A one-dimensional cluster A₂B₂ with contact forces

The real line holds two bosons A of mass 1 and two bosons B of mass 1. H = Σpᵢ²/2mᵢ + Σgᵢⱼδ(xᵢ − xⱼ) over six pairs (ħ = 1), where g(AA) = −2, g(AB) = −3 and g(BB) = 1. Is A₂B₂ stable, and where is the bottom E of its spectrum?

Decimal bounds, including those on the margin of stability, are rounded outwards (lower ones down, upper ones up). Percentages come from the printed bounds.

A pair of reduced mass μ has the cusp exp(−κ|x|), with κ = −μg: κ(AA) = 2 × 1/2 = 1, κ(AB) = 3 × 1/2 = 3/2 and κ(BB) = −1 × 1/2 = −1/2. So A₂ is bound at −½ × 1 × 2 = −1 and AB is bound at −½ × 3/2 × 3 = −9/4.

Hall–Post: the internal kinetic energy is the sum of the pairs' relative ones with weights (mᵢ + mⱼ)/4, and each weight divides that pair's energy. Dropping the BB repulsion leaves E ≥ −1/(1/2) − 4 × (9/4)/(1/2) = −20.

Barta: E is at least the least Hψ/ψ of any positive ψ. The product ψ of the six cusps cancels every δ, and decays in each gap at the rate a = Σκ of the pairs spanning it. With vᵢ = −∂ᵢ ln ψ/mᵢ, the four orderings up to reflection have
ordering | a | v | Hψ/ψ = −Σ½mv² | probability
AABB | 4, 6, 5/2 | −4, −2, 7/2, 5/2 | −8 − 2 − 49/8 − 25/8 = −77/4 | 140/647
ABAB | 4, 7/2, 5/2 | −4, 1/2, 1, 5/2 | −8 − 1/8 − 1/2 − 25/8 = −47/4 | 240/647
ABBA | 4, 7/2, 4 | −4, 1/2, −1/2, 4 | −8 − 1/8 − 1/8 − 8 = −65/4 | 75/647
BAAB | 5/2, 7/2, 5/2 | −5/2, −1, 1, 5/2 | −25/8 − 1/2 − 1/2 − 25/8 = −29/4 | 192/647
The least value, in AABB, proves E ≥ −77/4 = −19.2500. The probabilities go as 1/Πa, halved for ABBA and BAAB with no separate mirror image, and averaging gives E ≤ −32503/2588 ≤ −12.5591.

The v need not be a gradient. Squaring ∂ᵢ + mᵢvᵢ proves E ≥ −max Σ½mv² whenever the separation speeds of two neighbours, before and after their exchange, add up to at least −2g: 4 for AA, 6 for AB and −2 for BB. The optimum rounds to this, with v reversed and negated in mirror images.
ordering | v | Σ½mv²
AABB | −3.45, −1.45, 2.95, 1.95 | 13.255
ABAB | −3.9, −0.4, 1.2, 3.1 | 13.21
ABBA | −3.6, 0.5, −0.5, 3.6 | 13.21
BAAB | −3.5, −1, 1, 3.5 | 13.25
In ABAB, for instance, AB has 3.5 + 2.5 = 6 with BAAB, BA has 1.6 + 4.4 = 6 with AABB and AB has 1.9 + 4.1 = 6 with ABBA. Hence E ≥ −13.255.

For an upper bound, let the rate in a gap depend freely on the two groups that it separates: a = 3.8 for A–AB₂, 2.9 for B–A₂B, 5.6 for A₂–B₂ and 3.9 for AB–AB.
ordering | probability | v | Σ½mv² | contacts Σga
AABB | 0.2548 | −3.8, −1.8, 2.7, 2.9 | 16.69 | −7.6 − 16.8 + 2.9 = −21.5
ABAB | 0.3659 | −3.8, −0.1, 1, 2.9 | 11.93 | −11.4 − 11.7 − 8.7 = −31.8
ABBA | 0.1396 | −3.8, −0.1, 0.1, 3.8 | 14.45 | −11.4 + 3.9 − 11.4 = −18.9
BAAB | 0.2397 | −2.9, −1, 1, 2.9 | 9.410 | −8.7 − 7.8 − 8.7 = −25.2
The unrounded entries give E ≤ −12.9018, and sums of 3, 8 and 24 such functions, with identical particles told apart and then symmetrized, give −12.9638, −13.0134 and −13.0250 (0.95 s).

Against E ≤ −13.0250, relative gaps are 54% for Hall–Post, 48% for Barta and 1.6% for the unrounded v, whose bound is −13.2316 (10 ms). Dropping the BB repulsion lowers that to −14.457. Uncertified, the optimum's multipliers (and the trial state) give probability 0.349 (0.369) to ABAB, 0.307 (0.276) to AABB and 0.195 (0.219) to BAAB, the trial state's three likeliest orderings, while ⟨δ⟩ is 1.93 (1.92) for AA, 1.97 (1.95) for AB and 1.06 (1.21) for BB.

The same bound on the fragments gives thresholds of at least −7.2074 for B + A₂B, −9/2 for AB + AB, at least −4.2122 for A + AB₂ and −1 for A₂ + B₂. So A₂B₂ is stable, by at least 5.8176, or about 45% of |E|.